Magnetization steps of spins 1/2 on a 12-site fragment of the kagome lattice

All 12 sites have spin s = 1/2. H = Σ J Sᵢ·Sⱼ over 16 bonds:
J = 1 on 1–4, 1–5, 2–3, 2–6, 3–4, 3–7, 4–5, 4–7, 6–8, 7–9, 7–10, 8–9, 9–10, 10–11, 10–12, 11–12
Bound the lowest energy E(S) of each total spin. With M the total Sᶻ, which M are provably the ground state's in H − hM?

Bounds on E(S) are rounded outwards (lower ones down, upper ones up), and the largest ε is rounded up. Gaps, steps and percentages come from the printed numbers.

The polarized state has E(6) = 16×0.25 = 4. A magnon Σ uᵢS⁻ᵢ lowers this by ε if εuᵢ = Σⱼ J sⱼ(uᵢ − uⱼ). Here Σⱼ J sⱼ is 1 on {1,2,5,6,8,11,12}, 1.5 on {3,9} and 2 on {4,7,10}, which leads to ε(ε − 3/2)²(ε⁴ − 5ε³ + (31/4)ε² − 4ε + 1/2)(ε⁵ − 8ε⁴ + (93/4)ε³ − (59/2)ε² + (61/4)ε − 9/4) = 0. The largest ε is just under 2.8326. Magnons are bosons whose hard cores and SᶻSᶻ repulsion (J > 0) only raise the energy, so E(6 − k) ≥ 4 − 2.8326k, and ε is the saturation field.

For S = 3, split H − 2M into solvable pieces, whose minima add up to a lower bound. S(A) sums the spins on the sites A, and a ⊗ b → c gives the sizes of two spins and of their sum. M′ is a piece's own M:
  (7/17) S₁·S₅ − (7/17)M′ is least at 1/2 ⊗ 1/2 → 0: (7/17)×(−3/4) − (7/17)×0 = −21/68; likewise S₁₁·S₁₂
  S₂·S₃ − M′ is least at 1/2 ⊗ 1/2 → 0: −3/4 − 1×0 = −3/4; likewise S₈·S₉
  S₂·S₆ − M′ is least at 1/2 ⊗ 1/2 → 0: −3/4 − 1×0 = −3/4; likewise S₆·S₈
  (4/17) S₃·S₇ − (4/17)M′ is least at 1/2 ⊗ 1/2 → 0: (4/17)×(−3/4) − (4/17)×0 = −3/17; likewise S₇·S₉
  (3/17) S₄·S(1,3,5) − (6/17)M′ is least at 1/2 ⊗ 3/2 → 1: (3/17)×(−5/4) − (6/17)×1 = −39/68; likewise S₁₀·S(9,11,12)
  (3/17) S₄·S(1,5,7) − (6/17)M′ is least at 1/2 ⊗ 3/2 → 1: (3/17)×(−5/4) − (6/17)×1 = −39/68; likewise S₁₀·S(7,11,12)
  (1/17) S₄·S(1,3,5,7) is least at 1/2 ⊗ 2 → 3/2: (1/17)×(−3/2) = −3/34; likewise S₁₀·S(7,9,11,12)
  (5/17) S(1,4,5)² − (15/17)M′ is least at spin 1/2: (5/17)×(3/4) − (15/17)×(1/2) = −15/68; likewise S(10,11,12)²
  (13/34) S(3,4,7)² − (7/17)M′ is least at spin 1/2: (13/34)×(3/4) − (7/17)×(1/2) = 11/136; likewise S(7,9,10)²
Bonds in several pieces get their full J: 10/17 + 2×3/17 + 1/17 = 1 on 1–4; 10/17 + 7/17 = 1 on 1–5; 13/17 + 3/17 + 1/17 = 1 on 3–4, 4–7; 13/17 + 4/17 = 1 on 3–7 (and bonds equivalent by symmetry). The pieces' fields total 15/17 + 7/17 + 2×6/17 = 2 on 1, 4, 5, 10, 11, 12; 2×1 = 2 on 2, 6, 8; 1 + 7/17 + 6/17 + 4/17 = 2 on 3, 9; 2×7/17 + 2×6/17 + 2×4/17 = 2 on 7. Subtract the squares' s(s+1) terms, 207/68. The sum is −2×21/68 − 2×3/4 − 2×3/4 − 2×3/17 − 2×39/68 − 2×39/68 − 2×3/34 − 2×15/68 + 2×11/136 − 207/68 = −166/17, so at M = S, E(S) ≥ −166/17 + 2S.

A moment bound minimizes ⟨H⟩ requiring only ⟨O†O⟩ ≥ 0 for spin polynomials O of a given degree (at degree 3, scalars and vectors on connected sites), and that S² acts as S(S+1) in the moments used. From degree 2 it also uses two facts about a sector's lowest state: ⟨[H, Sᵢ·Sⱼ×Sₖ]⟩ = 0, and ⟨[O, [H, O]]⟩ ≥ 0 for O = Σ c Sᵢ·Sⱼ. At S = 3 the sizes are 26 (<0.1 s), 426 (0.5 s) and 805 (1 s) moments. Certified bounds on E(S), with the pieces retuned for each S:
S | multiplets | magnons ≥ | pieces ≥ | degree 1 ≥ | degree 2 ≥ | degree 3 ≥ | trial ≤
5 | 11 | 1.167 | 1.000 | −3.841 | 1.165 | 1.167 | 1.168
4 | 54 | −1.666 | −1.765 | −5.482 | −1.156 | −1.137 | −1.134
3 | 154 | −4.498 | −3.765 | −6.488 | −2.960 | −2.899 | −2.883
2 | 275 | −7.331 | −5.000 | −7.121 | −4.123 | −4.054 | −4.038
1 | 297 | −10.163 | −5.000 | −7.455 | −4.639 | −4.552 | −4.530
0 | 132 | −12.996 | −5.000 | −7.383 | −4.831 | −4.828 | −4.827

Relative to the spectrum's width, about 4 + 4.827 = 8.827, the worst gaps to the trial energies are 93% for magnons (at S = 0), 11% for pieces (at S = 2), 57% for degree 1 (at S = 5), 1.2% for degree 2 (at S = 1) and 0.25% for degree 3 (at S = 1).

M = S is lowest wherever its trial energy − hS is below the lower bound − hS′ of every other spin S′. That proves these steps below saturation:
  M = 0 between h = 0 and −4.552 + 4.827 = 0.275
  M = 1 between h = −4.53 + 4.828 = 0.298 and −4.054 + 4.53 = 0.476
  M = 2 between h = −4.038 + 4.552 = 0.514 and −2.899 + 4.038 = 1.139
  M = 3 between h = −2.883 + 4.054 = 1.171 and −1.137 + 2.883 = 1.746
  M = 4 between h = −1.134 + 2.899 = 1.765 and 1.167 + 1.134 = 2.301
  M = 5 between h = 1.168 + 1.137 = 2.305 and 4 − 1.168 = 2.832
The widest of these, at 1/3 of the full M, spans 22% of the saturation field.